An image state above a dielectric film in a pressing field

A film of thickness d = 5 and permittivity 3 lies on a metal, so v = 0.125/z + 0.1875Σ (−0.5)ⁿ⁻¹/(z + 5n) over n ≥ 1. In atomic units H = −½ d²/dz² + V on the continuum z > 0, with a hard wall at 0 and V = −v + 0.0002z. Enclose E, the lowest level.

Bounds are rounded outwards (lower ones down, upper ones up), and coefficients so as to raise the parabola. Gaps and percentages come from the printed numbers.

Near 0, v ≈ 0.125/z + 0.03041, and far out v ≈ 0.25/z − (5/12)/z². Since V ≥ −0.25/z, the Coulomb level with no nodes, n = 1, gives E ≥ −0.25²/(2·1²) = −1/32. V is concave in z², so it lies below the parabola −0.03016 + 0.0001053z² that touches at z = 10. Its frequency is ω = √0.0002106, so E ≤ −0.03016 + 1.5ω ≤ −0.00839.

The positive function ψ = z (z + 8)^(0.712) exp(−0.219z) has
  Hψ/ψ = V − 0.0239805 + 0.13/z + 0.244928/(z + 8) + 0.102528/(z + 8)².
Interval arithmetic shows that this exceeds −0.0168 everywhere, so by Barta's theorem E does too.
Some values, each from the unrounded v:
z | z·v | V | parabola | Hψ/ψ
0.3 | 0.134 | −0.445 | −0.0302 | −0.00477
0.8 | 0.146 | −0.182 | −0.0301 | −0.0142
2 | 0.167 | −0.0831 | −0.0297 | −0.0165
4 | 0.189 | −0.0464 | −0.0285 | −0.0167
6 | 0.202 | −0.0324 | −0.0264 | −0.0167
8 | 0.210 | −0.0247 | −0.0234 | −0.0167
10 | 0.216 | −0.0196 | −0.0196 | −0.0167
20 | 0.231 | −0.00756 | 0.0120 | −0.0162
40 | 0.240 | 0.00200 | 0.138 | −0.0136

Temple's E ≥ ⟨H⟩ − variance/(ρ − ⟨H⟩) needs a floor ρ under all but one level. Counting nodes in a staircase below V gives ρ = −0.0008. The trial φ = z (1 + 0.105z)exp(−0.23z) has Hφ = z (0.008725 − 0.00277725z)exp(−0.23z) + (V + 0.125/z)φ, so ⟨H⟩ ≈ 0.0147046 − 0.0330103 + 0.0016847 = −0.0166210, the first term being kinetic, with variance 2.11e-7. Subtracting 2.11e-7/0.0158 gives E ≥ −0.01664.

Lehmann's and Ritz's bounds from z (1 + (α − 0.125)z)exp(−αz), with a geometric sequence of α chosen afresh in each row. The moments (uncertified) are Ritz's, and the variance is that of the mixture with the highest Temple bound. Gaps are relative to the last ⟨v⟩.
functions | first α | ratio | ⟨z⟩ | ⟨v⟩ | variance | lower | upper | gap/⟨v⟩ | seconds, given the α
1 | 0.23 | – | 8.42 | 0.0330 | 2.1e-7 | −0.016635 | −0.016620 | 4.5e-4 | 0.02
2 | 0.2 | 1.2 | 8.34 | 0.0333 | 7.8e-8 | −0.0166272 | −0.0166230 | 1.3e-4 | 0.01
3 | 0.24 | 1.2 | 8.34 | 0.0333 | 4.1e-9 | −0.016623670 | −0.016623576 | 2.8e-6 | 0.02
5 | 0.1 | 1.5 | 8.34 | 0.0333 | 1.8e-10 | −0.0166236082 | −0.0166236039 | 1.3e-7 | 0.02

So −0.0166236082 ≤ E ≤ −0.0166236039. Half of the variance comes from z < 1.6 with one function, and from z < 32 with 5. Relative to ⟨v⟩, the earlier lower bounds fall short of the best upper one by 44% (Coulomb) and 0.53% (Barta).

Varying the pressing field:
the pressing field | parabola | lower | upper
0.00007 | −0.00982 | −0.017728 | −0.017727
0.00014 | −0.009 | −0.017129 | −0.017128
0.0002 | −0.00839 | −0.016624 | −0.016623
0.00028 | −0.00758 | −0.015963 | −0.015962
0.00056 | −0.00484 | −0.013737 | −0.013736